Dicke model of 2 + 4 qubits with a direct dipole coupling

Qubits with Pauli matrices X, Y, Z form groups of N = 2 and 4, and Σₛ sums over group s. They couple to an untruncated mode through q = a + a† and yₛ = ΣₛXᵢ/√Nₛ. In units of a's quantum,
H = a†a + 0.5Σ₁Zᵢ + 0.75Σ₂Zᵢ + 0.25qy₁ + 0.5qy₂ + 0.5y₂².
Enclose the ground energy E over all spin sectors, and ⟨q²⟩.

Bounds and percentage ranges are rounded outwards (lower ends down, upper ends up), and product states' energies are rounded up. Gaps and percentage errors come from the printed numbers.

With |A|² = A†A, a†a = |a − a†|²/4 + q²/4 − 1/2, so the commuting coordinates x = (q, y₁, y₂) have the potential xᵀKx/4, with K = [1, 0.5, 1; 0.5, 0, 0; 1, 0, 2]. The qubits' splittings are Δ = 1, 1.5. If each group were an oscillator (Holstein–Primakoff), the squared frequencies would be the eigenvalues of diag(1, 1, 1.5)(K + diag(0, 1, 1.5)), so z³ − 7.25z² + 9.75z − 2.4375 = 0 and z ≈ 0.325, 1.34, 5.58. The unrounded roots estimate E as (Σ√z − 3.5)/2 − 4 ≈ −3.7041. A product state with ⟨X⟩ = 0, 0, and each mode in its best Gaussian state, gives E ≤ −3.5000. Ritz's method on 465 permutation-symmetric states about it gives E ≤ −3.6956, a gain of C ≈ 0.196.

From below, subtract |A|²/4 for one operator A on each mode and each qubit, as if the ground state were a Gaussian in x.
For a: A = (a − a†) + 0.87q + 0.28y₁ + 0.35y₂. Its commutator leaves (0.87 − 1)/2 = −0.065.
For a qubit of group 1: A = −icY + 1.04(X − y₁/√2) + (0.27q + 0.99y₁ − 0.03y₂)/√2. Its own X has the weight 1.04 + (0.99 − 1.04)/2 = 1.015, so c = 1/1.015 ≈ 0.98522 makes the commutator supply 0.5Z. In the sum over the group, Σ(X − y/√N)² = N − y² and its cross terms cancel, so the group costs 2(c² + 1.04²)/4 ≤ 1.0262.
For a qubit of group 2: A = −icY + 1.08(X − y₂/√4) + (0.4q − 0.04y₁ + 1.74y₂)/√4. Its own X has the weight 1.08 + (1.74 − 1.08)/4 = 1.245, so c = 1.5/1.245 ≈ 1.2048, and the cost is 4(c² + 1.08²)/4 ≤ 2.618.
Let W's rows be the linear forms in x that end each A. What is left of K is
K + diag(0, 1.04², 1.08²) − WᵀW = [0.0102, 0.0051, 0.0076; 0.0051, 0.0215, 0.0013; 0.0076, 0.0013, 0.0154].
That is positive semidefinite, with the nonzero pivots 0.010, 0.019, 0.0094, so E ≥ −0.065 − 1.0262 − 2.618 = −3.7092.

With more digits, and with parts of W left out:
restriction | lower bound | gap/C | time
no x in the mode's A (adiabatic) | −4.095 | 2.0 | 20 ms
W diagonal | −4.489 | 4.0 | 20 ms
no q in the qubits' A | −3.861 | 0.84 | 20 ms
no y in the mode's A | −3.762 | 0.34 | 10 ms
no restriction | −3.6991 | 0.018 | 20 ms
The oscillator estimate is too low by 2.5% to 4.4% of C.

Re-optimized squares give H + 0.05q² ≥ −3.635 and H − 0.05q² ≥ −3.7788. Subtracting E ≤ −3.6956 and dividing shows 1.212 ≤ ⟨q²⟩ ≤ 1.664 in the ground state, where a's vacuum has 1.

With one thing changed, and C taken afresh in each row:
change | product state's ⟨X⟩ | its energy | oscillator estimate | E | gap/C
mode–qubit couplings × 0.25 | 0, 0 | −3.5000 | −3.6095 | [−3.5998, −3.5983] | 0.015
× 0.5 | 0, 0 | −3.5000 | −3.6255 | [−3.6167, −3.6150] | 0.015
× 0.75 | 0, 0 | −3.5000 | −3.6549 | [−3.6476, −3.6455] | 0.014
× 1.5 | 0.812, 0.586 | −3.714 | unstable | [−4.063, −3.983] | 0.30
× 2 | 0.963, 0.926 | −6.031 | unstable | [−6.248, −6.069] | 4.7
each N × 4 | 0, 0 | −15.50000 | −15.70413 | [−15.70292, −15.70203] | 0.0044
each N × 20 | 0, 0 | −79.50000 | −79.70413 | [−79.70389, −79.70370] | 9.3e-4